Counting the levels of FH⁹⁺ under −5.12 at R = 2.5

An electron in ℝ³ has H = −½Δ − 9/r_A − 1/r_B in atomic units, with A and B fixed 2.5 apart. How many states, not counting spin, lie below E = −5.12?

Intervals for energies are rounded outwards (lower ends down, upper ends up). The percentage comes from the printed numbers.

The united atom, of charge 10, has n < 25/8 there, or 1 + 4 + 9 = 14 states. The classical phase space holds 8.48. None of this is a proof.

With ξ = (r_A+r_B)/2.5, η = (r_B−r_A)/2.5 and axial angular momentum ±m, 2r_Ar_B(H + 5.12) splits into
X = −∂(ξ²−1)∂ + m²/(ξ²−1) + 16(ξ²−1) − 25ξ and Y = −∂(1−η²)∂ + m²/(1−η²) + 16(1−η²) − 20η.
Its positive prefactor keeps the number of negative directions, so each pair of eigenvalues with αᵢ + βⱼ < 0 is one level under −5.12, whose united-atom name has l = j+m and n = i+l+1. On Laguerre and Legendre series X and Y are diagonal plus squares. Dropping all squares gives αᵢ ≥ 8(2i+m+1) − m²/4 − 31.640625 and βⱼ ≥ l(l+1) − 20. Keeping the squares among the first N and L coefficients raises these floors, and setting the other coefficients to zero gives ceilings. That brackets the number of levels at each m:
N | L | m=0 | m=1 | m≥2 | states | time
0 | 0 | 0–15 | 0–9 | 0–7 | 0–47 | 1 ms
2 | 3 | 3–11 | 1–5 | 0–1 | 5–23 | 8 ms
3 | 5 | 3–6 | 1–2 | 0 | 5–10 | 7 ms
4 | 7 | 3–4 | 1 | 0 | 5–6 | 8 ms
5 | 9 | 4 | 1 | 0 | 6 | 7 ms

Here are the eigenvalues, each certified to a unit in its last place, and the last β with which each α has a negative sum. All of them grow with m, so the first empty m ends the list.
m = 0: α = −19.45, −5.33, 12.65, …; β = −10.63, 6.55, 19.27, 23.76, …. −19.45 pairs up to 19.27 (1sσ to 3dσ); −5.33 pairs up to −10.63 (2sσ).
m = 1: α = −13.5, 2.8, …; β = −1.1, 14.2, …. −13.5 pairs up to −1.1 (2pπ).
m = 2: α = −7.4, …; β = 8.7, …. No sum is negative.
That makes exactly 4 + 2×(1) = 6 states.

Compared with the united atom, 3sσ, 3pσ, 3pπ, 3dπ and 3dδ have risen above −5.12. The last level in is 3dσ, in [−5.171, −5.170], and the first out is 3dπ, in [−4.963, −4.962]. Phase space was 41% too high.

At R = 1.25, X's last terms become 4(ξ²−1) − 12.5ξ, and Y's 4(1−η²) − 10η.
m = 0: α = −11.36, −4.65, 5.37, …; β = −4.75, 4.53, 10.10, 15.01, …. −11.36 pairs up to 10.10 (1sσ to 3dσ); −4.65 pairs up to 4.53 (2sσ, 3pσ).
m = 1: α = −9.3, −0.5, …; β = 0.8, 8.8, 15.0, …. −9.3 pairs up to 8.8 (2pπ, 3dπ).
m = 2: α = −6.95, 3.55, …; β = 6.90, 14.69, …. −6.95 pairs up to 6.90 (3dδ).
m = 3: α = −4.4, …; β = 14.0, …. No sum is negative.
That makes exactly 5 + 2×(2 + 1) = 11 states. From R = 2.5, the list gains 3dδ, 3dπ and 3pσ.

At R = 5, X's last terms become 64(ξ²−1) − 50ξ, and Y's 64(1−η²) − 40η.
m = 0: α = −36.3, −6.4, 27.5, …; β = −22.6, 10.5, 39.4, …. −36.3 pairs up to 10.5 (1sσ, 2pσ); −6.4 pairs up to −22.6 (2sσ).
m = 1: α = −22.4, 9.6, …; β = −5.0, 26.1, …. −22.4 pairs up to −5.0 (2pπ).
m = 2: α = −8.4, …; β = 12.6, …. No sum is negative.
That makes exactly 3 + 2×(1) = 5 states. From R = 2.5, the list loses 3dσ.